Local-energy lower bounds in the M = 0⁺ sector of charges −3, −1, +5 with masses 4, 1, 12 in a plane

Particles 1, 2 and 3 have charges −3, −1, +5 and masses 4, 1, 12, and move in a continuous plane, with 1/r potentials. With ħ = 1,
H = p₁²/8 + p₂²/2 + p₃²/24 − 15/r₁ − 5/r₂ + 3/r₁₂,
where r₁ and r₂ are measured from particle 3 and p₃ = −p₁ − p₂.
The M = 0⁺ sector has angular momentum 0 and even parity under reflection. Its continuum starts at E∞ = −1350, the 1s energy of the pair (1, 3), whose reduced mass is 3. Bound the bottom E₁ of its spectrum from below without knowing any higher level, with gaps relative to the binding energy B = E∞ − E₁.

Bounds and the final range are rounded outwards (lower ends down, upper ends up). Gaps come from the printed numbers.

Barta's inequality. Take φ = exp(−S), which needn't be normalizable. Writing ψ = φf gives ⟨H⟩ = ∫ |φ|² Σᵢ|∇ᵢf|²/(2mᵢ) + ⟨Hφ/φ⟩, so E₁ is at least the infimum of the local energy Hφ/φ = V + Σᵢ(ΔᵢS − |∇ᵢS|²)/(2mᵢ). The poles of the potential V cancel if S's slope in each distance is exactly that pair's reduced mass times its attraction, divided by ½ (in a plane), here 3 × 15/0.5, (12/13) × 5/0.5 and −0.8 × 3/0.5. That gives S₀ = 90r₁ + (120/13)r₂ − 4.8r₁₂ and, with θᵢ the angle at particle i,
Hφ/φ = −91686/65 + 108 cos θ₁ + (576/13) cos θ₂ − (900/13) cos θ₃.
This is least on a straight line, since a stationary triangle would need all three cosines' coefficients to share a strict sign. With particle 1, 2 or 3 in the middle it is −100326/65, −92046/65 or −77286/65, so E₁ ≥ −100326/65. Dropping the repulsion and p₃² gives −1850, which is worse. From above, 111 Hylleraas terms give E₁ ≤ −1357.735, which sets the scale B ≈ 7.735.

Cubic corrections. Take S = S₀ + P/(ℓ² + r₁² + r₂²) with ℓ = 0.02, where the cubic P leaves those slopes unchanged wherever two particles meet. Hφ/φ is concave in P, so the best P solves a convex problem. Its terms were dropped one at a time, always the one least missed on a sample of triangles. The table admits them in the reverse order, and gives the best bound so far:
term added | E₁ ≥ | gap/B
r₂(r₁² − r₁₂²) | −100326/65 | 24
r₁₂² | −1507 | 19
r₁³ | −1413 | 7.1
[r₁r₂(r₁ + r₂ − r₁₂) + r₁₂(r₁² + r₂²)/2] | −1391.2 | 4.3
r₁(r₂² − r₁₂²) | −1390.5 | 4.2
r₂³ | −1389.3 | 4.1
r₁₂³ | −1379.7 | 2.8
r₂² | −1374.4 | 2.2
r₁² | −1371 | 1.7
r₁₂(r₁² − r₂²) | −1370.7 | 1.7
With all the terms, ℓ = 0.007 gives −1378.8, ℓ = 0.04 gives −1374.9, ℓ = 0.09 gives −1394.1 and ℓ = 0.2 gives −1423.

Certificates. Clearing denominators turns Hφ/φ − E into a polynomial of degree 11, and its Bernstein coefficients are checked to be nonnegative on boxes of size and shape that cover all triangles, however large. With P's coefficients rounded, which can cost a little,
P = 0.046r₁₂² − 5.4r₁³ − 2.7r₂(r₁² − r₁₂²) proves E₁ ≥ −1413.9;
P = 0.02r₂² + 0.0135r₁₂² − 7.81r₁³ − 2.71r₂³ − 1.4r₁₂³ − 2.02r₁(r₂² − r₁₂²) − 4.29r₂(r₁² − r₁₂²) + 4.23[r₁r₂(r₁ + r₂ − r₁₂) + r₁₂(r₁² + r₂²)/2] proves E₁ ≥ −1374.5. On a few triangles, the local energy of S₀ compares as follows with that for the last P, whose three parts use the unrounded slopes:
r₁, r₂, r₁₂ | Hφ/φ for S₀ | S's three slopes | V | terms linear in S | quadratic term | Hφ/φ
0.007, 0.014, 0.014 | −1362 | 88.5, 9.46, −2.11 | −2285.7 | 2344.3 | −1343.6 | −1285.0
0.007, 0.014, 0.021 | −1189 | 88.5, 10.5, −1.80 | −2357 | 2406 | −1230 | −1181
0.007, 0.035, 0.042 | −1189 | 89.1, 7.16, 0.686 | −2214 | 2166 | −1317 | −1365
0.014, 0.007, 0.007 | −1416 | 84.6, 10.2, −3.40 | −1357 | 1537 | −1292 | −1112
0.014, 0.021, 0.028 | −1280 | 85.9, 9.87, −0.754 | −1202.38 | 1145.61 | −1246.76 | −1303.53
0.021, 0.028, 0.035 | −1310 | 84.3, 9.78, −0.319 | −807 | 749 | −1230 | −1288
0.028, 0.035, 0.007 | −1543 | 85.1, 9.78, −3.56 | −250 | 353 | −1378 | −1275
0.035, 0.014, 0.028 | −1370 | 81.2, 12.1, −1.66 | −679 | 866 | −1209 | −1022

What holds the cubic bound down at ℓ = 0.02. The dual optimum (uncertified) is a distribution over the triangles where Hφ/φ is least. Each row merges nearby triangles and shows the heaviest:
weight | r₁, r₂, r₁₂
62% | infinitely large, as ≈ 0 : 1.00 : 1.00 (flat)
24% | 0.0110, 0.0381, 0.0449
5% | 0.0020, 0.0306, 0.0286 (flat)
3% | 0.00939, 0.00939, ≈ 0 (flat)
2% | infinitely large, as 1.00 : 1.00 : ≈ 0 (flat)
1% | infinitely large, as 0.60 : 1.00 : 0.40 (flat)
3% | all others

Higher degrees. Take S = S₀ + P/(ℓ² + r₁² + r₂²)ⁿ, with P of degree 2n + 1 and ℓ from a coarse scan:
n | coefficients | ℓ | E₁ ≥ | gap/B | seconds
1 | 10 | 0.02 | −1370.7 | 1.7 | 2
2 | 40 | 0.02 | −1359.26 | 0.20 | 9
3 | 98 | 0.02 | −1358.131 | 0.051 | 50
So −1358.131 ≤ E₁ ≤ −1357.735. The binding energy lies between 7.735 and 8.131.